Casimir bounds for Ni₈Cr₄ as a cubane inside an eight-membered ring

Sites 1…5, 7, 9, 11 are Ni²⁺ (s = 1); sites 6, 8, 10, 12 are Cr³⁺ (s = 3/2). H = Σ J Sᵢ·Sⱼ over 26 bonds (model values, cm⁻¹):
J = 20 on 1–6, 1–12, 2–6, 2–8, 3–8, 3–10, 4–10, 4–12
J = 16 on 5–6, 5–12, 6–7, 7–8, 8–9, 9–10, 10–11, 11–12
J = 8 on 1–5, 2–7, 3–9, 4–11
J = −8 on 1–2, 1–3, 1–4, 2–3, 2–4, 3–4
Bound E₀, the lowest of its 1,679,616 energies, by splitting H into solvable pieces.

Bounds are rounded outwards (lower ones down, upper ones up). Gaps, the slack and its shares come from the printed numbers.

If H is a sum of pieces, E₀ is at least the sum of their lowest eigenvalues. S(A) sums the spins on the sites A, so S(A)² = Σ s(s+1) + 2Σ Sᵢ·Sⱼ. Two such spins of sizes a and b, coupled to c (written a ⊗ b → c), have S(A)·S(B) = [c(c+1) − a(a+1) − b(b+1)]/2. Images are under the 8 symmetries generated by (2 4)(6 12)(7 11)(8 10) and (1 2)(3 4)(5 7)(8 12)(9 11).

Minimizing each bond, E₀ ≥ −6×8×1×1 − 4×8×1×(1 + 1) − 8×20×1×(3/2 + 1) − 8×16×1×(3/2 + 1) = −832. That would need S₆·S(1,2,5,7) = −4×2.5 = −10, below its minimum −7.5.

A star is a site with some of its neighbours. A linear program shares the couplings among stars:
  14 S₆·S(1,2,5,7) ≥ −14×(3/2)×(4 + 1) = −105; likewise S₈·S(2,3,7,9), S₁₀·S(3,4,9,11) and S₁₂·S(1,4,5,11)
  6 S₁·S(5,6,12) ≥ −6×1×(4 + 1) = −30; likewise S₂·S(6,7,8), S₃·S(8,9,10) and S₄·S(10,11,12)
  2 S₅·S(1,6,12) ≥ −2×1×(4 + 1) = −10; likewise S₇·S(2,6,8), S₉·S(3,8,10) and S₁₁·S(4,10,12)
  −8 S₁·S₂ ≥ −8×1×1 = −8; likewise S₁·S₄, S₂·S₃ and S₃·S₄
  −8 S₁·S₃ ≥ −8×1×1 = −8; likewise S₂·S₄
Pairs in several pieces get their full J: 6 + 2 = 8 on 1–5; 14 + 6 = 20 on 1–6; 14 + 2 = 16 on 5–6 (and pairs equivalent by symmetry). So E₀ ≥ −4×105 − 4×30 − 4×10 − 4×8 − 2×8 = −628. No weights do better: ⟨Sᵢ·Sⱼ⟩ = 1 on 1–2, 1–3; −1.25 on 1–5; −1.875 on 1–6, 5–6 (and images) obeys all such inequalities at this energy. But it makes S(1,5,6)² = 7.75 + 2×(−1.25 − 2×1.875) = −2.25, below its minimum 0.75.

Adding triangles and tetrahedra:
  12 S₆·S(1,2,5,7) ≥ −12×(3/2)×(4 + 1) = −90; likewise S₈·S(2,3,7,9), S₁₀·S(3,4,9,11) and S₁₂·S(1,4,5,11)
  4 S₁·S(6,12) ≥ −4×1×(3 + 1) = −16; likewise S₂·S(6,8), S₃·S(8,10) and S₄·S(10,12)
  2 S(1,5,6)² ≥ 2×(1/2)×(3/2) = 1.5 [8 images]
  −8 S₁·S₂ ≥ −8×1×1 = −8; likewise S₁·S₄, S₂·S₃ and S₃·S₄
  −8 S₁·S₃ ≥ −8×1×1 = −8; likewise S₂·S₄
Pairs in several pieces get their full J: 2×4 = 8 on 1–5; 12 + 2×4 = 20 on 1–6; 12 + 4 = 16 on 5–6 (and pairs equivalent by symmetry). Subtract the squares' s(s+1) terms, 16×3.75 + 32×2 = 124. So E₀ ≥ −4×90 − 4×16 + 8×1.5 − 4×8 − 2×8 − 124 = −584. Bicliques such as S(1,2)·S(3,4,6) gain nothing.

S(A)², S(B)² and S(A)·S(B) commute, so mixed pieces are solvable too, bonded or not:
  16 S₆·S(1,2,5,7) + 2 S(1,2,5,7)² is least at 3/2 ⊗ 4 → 5/2: 16×(−7.5) + 2×20 = −80 [4 images]
  4 S₁·S(6,12) ≥ −4×1×(3 + 1) = −16; likewise S₂·S(6,8), S₃·S(8,10) and S₄·S(10,12)
  −12 S₁·S₂ ≥ −12×1×1 = −12; likewise S₁·S₄, S₂·S₃ and S₃·S₄
  −8 S₁·S₃ ≥ −8×1×1 = −8; likewise S₂·S₄
  −4 S₁·S₇ ≥ −4×1×1 = −4; likewise S₁·S₁₁, S₂·S₅, S₂·S₉, S₃·S₇, S₃·S₁₁, S₄·S₅ and S₄·S₉
  −4 S₅·S₇ ≥ −4×1×1 = −4; likewise S₅·S₁₁, S₇·S₉ and S₉·S₁₁
Pairs in several pieces get their full J: 4 − 12 = −8 on 1–2; 2×4 = 8 on 1–5; 16 + 4 = 20 on 1–6; 4 − 4 = 0 on 1–7, 5–7 (and pairs equivalent by symmetry). Subtract the squares' s(s+1) terms, 32×2 = 64. So E₀ ≥ −4×80 − 4×16 − 4×12 − 2×8 − 8×4 − 4×4 − 64 = −560.

Any state's mean energy bounds E₀ from above. A collinear state with 6, 8, 10, 12 down frustrates 1–5, 2–7, 3–9, 4–11 and gives −8×30 − 8×24 − 6×8 + 4×8 = −448. In a coupled state Sᵢ acts as gᵢS(A) (projection theorem), with g = 1 at first. Joining A to B adds the energy K times the product S(A)·S(B), where K = Σ J gᵢgⱼ over the bonds between them:
  Align S(1,4,5,11) to 4: g = 1/4, inner bonds −8×1 + 2×8×1 = 8.
  Align S(2,7) to 2: g = 1/2, inner bonds 8×1 = 8.
  Align S(3,9) to 2: g = 1/2, inner bonds 8×1 = 8.
  Align S(6,8) to 3: g = 1/2.
  S(1,4,5,11) with S₁₂, 4 ⊗ 3/2 → 5/2: product (8.75 − 20 − 3.75)/2 = −7.5, K = 2×20×(1/4) + 2×16×(1/4) = 18, energy −135; g scales by (20 − 7.5)/8.75 = 10/7 and −3/7.
  S(1,4,5,11,12) with S(3,9), 5/2 ⊗ 2 → 9/2: product (24.75 − 8.75 − 6)/2 = 5, K = −2×8×(5/14)×(1/2) = −20/7, energy −100/7; g scales by (8.75 + 5)/24.75 = 5/9 and 4/9.
  S(1,3,4,5,9,11,12) with S₁₀, 9/2 ⊗ 3/2 → 3: product (12 − 24.75 − 3.75)/2 = −8.25, K = 20×(2/9) + 20×(25/126) + 16×(2/9) + 16×(25/126) = 106/7, energy −1749/14; g scales by (24.75 − 8.25)/12 = 11/8 and −3/8.
  S(1,3,4,5,9,10,11,12) with S(2,7), 3 ⊗ 2 → 5: product (30 − 12 − 6)/2 = 6, K = −2×8×(275/1008)×(1/2) − 8×(11/36)×(1/2) = −143/42, energy −143/7; g scales by (12 + 6)/30 = 3/5 and 2/5.
  S(1…5,7,9,10,11,12) with S(6,8), 5 ⊗ 3 → 2: product (6 − 30 − 12)/2 = −18, K = 20×(55/336)×(1/2) + 2×20×(1/5)×(1/2) + 20×(11/60)×(1/2) + 16×(55/336)×(1/2) + 2×16×(1/5)×(1/2) + 16×(11/60)×(1/2) = 753/56, energy −6777/28.
So E₀ ≤ 3×8 − 135 − 100/7 − 1749/14 − 143/7 − 6777/28 = −14355/28, with S = 2.

method | certified E₀ | relative gap to −535.62
26 bonds | ≥ −832.00 | 55%
+ 288 stars | ≥ −628.00 | 17%
+ 17 triangles and tetrahedra | ≥ −584.00 | 9.0%
+ 27 bicliques | ≥ −584.00 | 9.0%
26 pieces as above | ≥ −560.00 | 4.6%
SDP, ⟨O†O⟩ ≥ 0 for O linear in the spins (13 moments, <0.1 s) | ≥ −820.73 | 53%
SDP, O quadratic (330 moments, 0.4 s) | ≥ −537.63 | 0.38%
collinear | ≤ −448.00 | 16%
coupled | ≤ −512.67 | 4.3%
matrix-product state (80 multiplets kept, S = 2, 2 s) | ≤ −535.62 | 0

Uncertified ⟨Sᵢ·Sⱼ⟩, averaged over images, in the matrix-product state (coupled state in brackets): 0.94 (0.91) on 1–2, 0.88 (0.86) on 1–3, 1.00 (1.00) on 1–5, −1.82 (−1.74) on 1–6, −1.81 (−1.74) on 5–6. The last split's slack, −535.62 + 560 = 24.38, divides among its pieces by how far their means in that state (from unrounded correlations) exceed their minima:
piece | mean | minimum | share with images
16 S₆·S(1,2,5,7) + 2 S(1,2,5,7)² | −77.42 | −80 | 42%
4 S₁·S(6,12) | −14.6 | −16 | 23%
−12 S₁·S₂ | −11.25 | −12 | 12%
−4 S₁·S₇ | −3.71 | −4 | 10%
−8 S₁·S₃ | −7.02 | −8 | 8%
−4 S₅·S₇ | −3.69 | −4 | 5%